Temple's bound with a proved gap for a 10-site piece of the triangular lattice in the Hubbard model

The sites, with one orbital each, lie on a triangular grid:

 1   2   3
   4       5   6
     7   8   9
      10

The 14 nearest-neighbour bonds are 1–2–3, 5–6, 7–8–9, 1–4, 2–4, 3–5, 4–7, 5–8, 5–9, 6–9, 7–10 and 8–10. The Hamiltonian is H = −t Σ hᵢⱼ + U Σ nᵢ↑nᵢ↓, where hᵢⱼ = Σσ (c†ᵢσ cⱼσ + h.c.) hops along a bond. Here t = −1 and U = 2, so energies are in units of |t|.

With three electrons and total spin 1/2, this finite lattice model has 330 multiplets, with energies E₀ ≤ E₁ ≤ …. We bound E₀ from both sides, using only products of the Hamiltonian with vectors.

Bounds are rounded outwards: lower ones (including Temple's ρ) down, and upper ones (the mean energies) up. Differences and percentages come from the printed numbers.

Temple's inequality says that a state with mean energy m and variance σ² gives E₀ ≥ m − σ²/(ρ − m), provided that m < ρ ≤ E₁. It follows from ⟨(H − E₀)(H − ρ)⟩ ≥ 0. A Ritz value for E₁ is an upper bound, so it can't serve as ρ. But the repulsion is positive, so no level Eⱼ falls as U grows, and at U = 0 all are known. The one-electron levels are −2.1246, −1.5942, −1.5654, −1, −0.6383, −0.4122, 0.4548, 1.6590, 2.2055 and 3.0155. Listing their occupations from the lowest up, the free doublets begin:

level | occupations | energy
E₀ | 21 | −5.8434
E₁ | 201 | −5.8146
E₂ | 12 | −5.3130
E₃–E₄ | 111 | −5.2842
E₅ | 102 | −5.2554

The free E₁ gives ρ = −5.815, but at U = 2 the best trial state has m = −5.531115, which is above it. So start from E₂ ≥ −5.314 and raise U in steps, with the start and the steps planned from the numerical low spectrum up to the final U. Eⱼ ≥ x means that at most j levels lie below x, so finding i of them in a window under x leaves at most j − i below the window, there and at all larger U. Residuals verify each value to 10⁻⁴ (<0.01 s in all, without the planning).

U | known | eigenvalues found below that | conclusion
2 | E₂ ≥ −5.314 | −5.4841 | E₁ ≥ −5.485

So ρ = −5.485 is valid at U = 2. The trial states are Lanczos vectors grown from the free ground doublet, which has Σ⟨nᵢ↑nᵢ↓⟩ = 0.000005 + 0.0115 + 0.0219 + 0.0374 + 0.0661 + 0.0104 + 0.0419 + 0.0563 + 0.0004 + 0.0007 ≈ 0.2466, and so m ≈ −5.8434 + 2×0.2466. The tridiagonal matrix begins with −5.35, 0.85, 0.16, 0.30, −0.19 on its diagonal and 0.86, 2.82, 2.91, 2.61 beside it. Lehmann's bound is Temple's for the vector of the same Krylov space that makes it highest. Widths are shares of the 0.181 that m gains in all.

Lanczos steps | m ≥ E₀ | σ² | ρ − m | Temple | width | Lehmann | width
0 | −5.350 | 0.743 | −0.135 | no bound | – | no bound | –
1 | −5.467 | 0.145 | −0.018 | no bound | – | no bound | –
2 | −5.5004 | 0.0614 | 0.0154 | −9.5 | 2210% | −8.7 | 1768%
3 | −5.5159 | 0.0267 | 0.0309 | −6.38 | 477% | −6.09 | 317%
4 | −5.5233 | 0.0163 | 0.0383 | −5.95 | 236% | −5.75 | 125%
6 | −5.5289 | 0.00359 | 0.0439 | −5.611 | 45% | −5.572 | 24%
8 | −5.530 | 0.00109 | 0.045 | −5.555 | 14% | −5.542 | 6.6%
10 | −5.5304 | 0.000336 | 0.0454 | −5.5379 | 4.1% | −5.5338 | 1.9%
12 | −5.53057 | 0.000110 | 0.04557 | −5.5330 | 1.3% | −5.53155 | 0.54%
15 | −5.53071 | 0.000255 | 0.04571 | −5.5363 | 3.1% | −5.53117 | 0.25%
20 | −5.531061 | 0.000097 | 0.046061 | −5.5332 | 1.2% | −5.531126 | 0.036%
25 | −5.531115 | 0.00000213 | 0.046115 | −5.531162 | 0.026% | −5.531122 | 0.0039%

Taking E₀ ≈ −5.531115, after six steps the upper bound is off by 0.0022 and Temple's by 0.080. The inequality allows the admixed states to sit at ρ, 0.0461 above E₀, while their typical excitation energy σ²/(m − E₀) is 0.00359/0.0022 ≈ 1.6. Temple's last bound is −5.531162, and Lehmann's best gives −5.531122 ≤ E₀ ≤ −5.531115. This doublet is nondegenerate, with the next at least 0.046115 higher.